Entropy of multiple bonds with restricted valence on the square lattice

Each edge of the infinite square lattice has a bond order from 0 to 2, and the four orders at a vertex must sum to 2, 4 or 6. All such assignments have weight 1. Bound κ = lim Z^(1/N), where Z sums these weights on a rectangle of N vertices, with the outgoing edges free. The entropy per vertex is ln κ.

Bounds are rounded outwards (lower ones down, upper ones up), and the gaps between them come from the printed numbers.

Let λₙ and μₙ be the growth factors of Z per row on an open strip and on a cylinder, with rows of n vertices. Building Z column by column instead uses a matrix S that is symmetric, because the weights are mirror symmetric. Rayleigh's principle for S, with half of a strip as trial vector, gives κ^(n−m) ≥ λₙ/λₘ for even m < n, and tr Sⁿ gives κⁿ ≤ μₙ for even n (Calkin–Wilf).

Each growth factor is the top eigenvalue of a transfer matrix T, in which a row stands for the n edges that lead to the next. Rows equivalent under spatial symmetry or exchanging 0 with 2 form one class. Entry (i, j) sums the weights of all rows of class j that can follow one of class i. Rows that are forbidden, or that nothing can follow, are left out.

With no vertices a row is one free edge, so λ₀ = 3.
Strip of 1, on 0, 1: T = [9 4; 8 5], so λ₁ = 13.
Strip of 2, on 00, 01, 02, 11: T = [15 22 14 6; 11 28 11 6; 14 22 14 6; 12 24 12 9] maps (56, 55, 55, 56) to (3156, 3097, 3100, 3156), so 3097/55 ≤ λ₂ ≤ 3100/55. Numerically, λ₂ ≈ 56.337.
Cylinder of 2, joined both ways round, on 00, 01, 02, 11: T = [9 0 8 4; 0 17 0 0; 8 0 8 4; 8 0 8 5] has the characteristic factor x² − 21x + 8, so μ₂ = (21 + √409)/2 ≈ 20.612.
Strip of 3, on 000, 001, 002, 010, 011, 012, 020, 021, 101, 111: T = [26 34 48 14 36 14 23 32 15 8; 17 43 33 18 31 18 16 41 18 10; 24 33 48 14 36 14 22 32 15 8; 14 36 28 27 36 26 14 36 16 8; 18 31 36 18 46 18 18 31 20 10; 14 36 28 26 36 27 14 36 16 8; 23 32 44 14 36 14 23 32 15 8; 16 41 32 18 31 18 16 41 18 10; 15 36 30 16 40 16 15 36 30 8; 16 40 32 16 40 16 16 40 16 17] maps (2, 2, 2, 2, 2, 2, 2, 2, 2, 2) to (500, 490, 492, 482, 492, 482, 482, 482, 484, 498), so 482/2 ≤ λ₃ ≤ 500/2. Numerically, λ₃ ≈ 244.15.
Cylinder of 3, on 000, 001, 002, 011, 012, 111: T = [14 0 39 33 0 0; 0 37 0 0 36 6; 13 0 37 33 0 0; 11 0 33 40 0 0; 0 36 0 0 36 6; 0 36 0 0 36 9] has the characteristic factor x² − 84x + 11, so μ₃ = 42 + √1753 ≈ 83.869.
Cylinder of 4, on 0000, 0001, 0002, 0011, 0012, 0022, 0101, 0102, 0111, 0112, 0121, 0202, 1111: T = [25 0 88 68 0 44 28 0 0 64 28 20 8; 0 74 0 0 142 0 0 69 67 0 0 0 0; 22 0 83 66 0 42 28 0 0 64 28 19 8; 17 0 66 74 0 33 36 0 0 72 36 16 10; 0 71 0 0 141 0 0 68 67 0 0 0 0; 22 0 84 66 0 44 28 0 0 64 28 18 8; 14 0 56 72 0 28 43 0 0 72 42 14 8; 0 69 0 0 136 0 0 69 67 0 0 0 0; 0 67 0 0 134 0 0 67 86 0 0 0 0; 16 0 64 72 0 32 36 0 0 72 36 16 10; 14 0 56 72 0 28 42 0 0 72 43 14 8; 20 0 76 64 0 36 28 0 0 64 28 20 8; 16 0 64 80 0 32 32 0 0 80 32 16 17], so μ₄ ≈ 357.08.

Each eigenvalue lies between a Rayleigh quotient and the largest ratio (Tv)ᵢ/vᵢ of a positive vector (Collatz–Wielandt), and what follows uses those enclosures unrounded, or the exact values. The table skips some odd n, takes the best m, and gives the least gap so far in ln κ over the entropy, Δ ≈ 1.47 per vertex.
n | m | κ ≥ | κ ≤ | gap/Δ | time
1 | 0 | 4.3333 | – | – | <0.01 s
2 | 0 | 4.3334 | 4.5401 | 3.2% | <0.01 s
3 | 2 | 4.3336 | – | 3.2% | <0.01 s
4 | 2 | 4.3336 | 4.3471 | 0.21% | <0.01 s
5 | 4 | 4.3336 | – | 0.21% | <0.01 s
6 | 4 | 4.3336 | 4.3353 | 0.027% | 0.02 s
8 | 6 | 4.33367 | 4.33391 | 0.0038% | 0.2 s
10 | 8 | 4.333678 | 4.333717 | 0.00061% | 2 s
12 | 10 | 4.3336786 | 4.3336853 | 0.00011% | 19 s

The trial vector may also weight the states 0, 1, 2 along each side of the strip: (50, 49, 50) lifts √(λ₄/λ₂) from 4.3336761 to 4.3336776.

Altogether 1.4664167 ≤ ln κ ≤ 1.4664183. With activities exp(∓0.005/2) for state 1, μ₁₂ gives κ ≤ 4.3264887 and κ ≤ 4.3409135. By convexity, with κ ≥ 4.3336786, its share ρ of the edges obeys 0.3320 ≤ ρ ≤ 0.3337.